He⁺ in a spherical cavity with a harmonic potential and a Neumann wall: local-energy bounds

In atomic units, H = −½∇² − 2/r + 2r² acts in the 3D continuum region r < 1, with ∂ψ/∂r = 0 at r = 1. Bound E, the lowest level with ℓ = 0, from both sides. Levels are counted within that sector.

Bounds are rounded outwards (lower ones down, upper ones up). Gaps come from the printed numbers.

Put r = x and write the radial function as f(x). On 0 < x < 1,
  Hf = [−x f″ − 2f′ − (4 − 4x³)f]/(2x).
The boundary condition is f′(1) = 0. If f > 0 inside, E lies between the extremes of the local energy e = Hf/f (Barta). For e to stay finite, f needs f′(0) = −2f(0) (the cusp).

For f = a₀ + a₁x + a₂x² that means 2a₀ + a₁ = 0 and a₁ + 2a₂ = 0, so f = 1 − 2x + x². It has a multiple zero at an end, and gives no two-sided bound.

Degree 4 allows:
  f = 4 − 8x + 8x² − 4x³ + x⁴,
  f′ = −8 + 16x − 12x² + 4x³,
  f″ = 16 − 24x + 12x²,
  2x·Hf = −16x + 16x² + 12x³ − 36x⁴ + 32x⁵ − 16x⁶ + 4x⁷,
  e = (−8 + 8x + 6x² − 18x³ + 16x⁴ − 8x⁵ + 2x⁶)/(4 − 8x + 8x² − 4x³ + x⁴).
Expand both polynomials in x^j(1 − x)^(6 − j):
j | numerator | denominator | ratio
0 | −8 | 4 | −2.000
1 | −40 | 16 | −2.500
2 | −74 | 28 | −2.643
3 | −74 | 28 | −2.643
4 | −42 | 17 | −2.471
5 | −14 | 6 | −2.333
6 | −2 | 1 | −2.000
The denominators are positive, so f has no other zero and e is a weighted mean of the ratios. Rows 2 and 0 prove −2.643 ≤ E ≤ −2.000.

Degree 6 does better:
  f = 33 − 66x + 70x² − 48x³ + 28x⁴ − 12x⁵ + 3x⁶,
  f′ = −66 + 140x − 144x² + 112x³ − 60x⁴ + 18x⁵,
  f″ = 140 − 288x + 336x² − 240x³ + 90x⁴,
  2x·Hf = −156x + 296x² − 236x³ − 16x⁴ + 202x⁵ − 204x⁶ + 112x⁷ − 48x⁸ + 12x⁹,
  e = (−78 + 148x − 118x² − 8x³ + 101x⁴ − 102x⁵ + 56x⁶ − 24x⁷ + 6x⁸)/(33 − 66x + 70x² − 48x³ + 28x⁴ − 12x⁵ + 3x⁶).
Expand both polynomials in x^j(1 − x)^(8 − j):
j | numerator | denominator | ratio
0 | −78 | 33 | −2.3636
1 | −476 | 198 | −2.4040
2 | −1266 | 532 | −2.3797
3 | −1976 | 834 | −2.3693
4 | −1989 | 838 | −2.3735
5 | −1326 | 558 | −2.3763
6 | −570 | 243 | −2.3457
7 | −150 | 64 | −2.3438
8 | −19 | 8 | −2.3750
Rows 1 and 7, rounded outwards, prove −2.4041 ≤ E ≤ −2.3437. Subdivision sharpens that to −2.3836 ≤ E ≤ −2.3563, with e least near x = 0.20.

The next level in the sector is Δ ≈ 7.19 higher. Polynomials fitted to flatten e about a numerical solution's energy, checked exactly, give:
degree | lower | upper | gap/Δ | seconds
4 | −2.48 | −2.22 | 0.036 | 0.006
6 | −2.3721 | −2.3644 | 0.0011 | 0.008
8 | −2.368418 | −2.368343 | 1.0e-5 | 0.01
10 | −2.36838203 | −2.36838114 | 1.2e-7 | 0.01

At E ≈ −2.368 the eigenfunction's series begins 1 − 2x + 2.12x² − 1.50x³ + 1.00x⁴ − 0.637x⁵, and f/33 begins 1 − 2x + 2.12x² − 1.45x³ + 0.848x⁴ − 0.364x⁵. The printed f of degree 6 has ⟨r⟩ ≈ 0.6279, against 0.6273 for the eigenfunction (both uncertified). Its bounds are 0.0038 Δ apart, while its mean energy is only 1.2e-6 Δ above E (from unrounded values).

Local-energy bounds on the same level as the outer wall moves:
outer wall's r | lower | upper
0.7 | −4.0323 | −4.0322
0.9 | −2.8258 | −2.8257
1 | −2.3684 | −2.3683
1.3 | −1.4394 | −1.4393
Enlarging the cavity from 0.7 to 0.9 raises the level, which couldn't happen with ψ = 0 on that wall.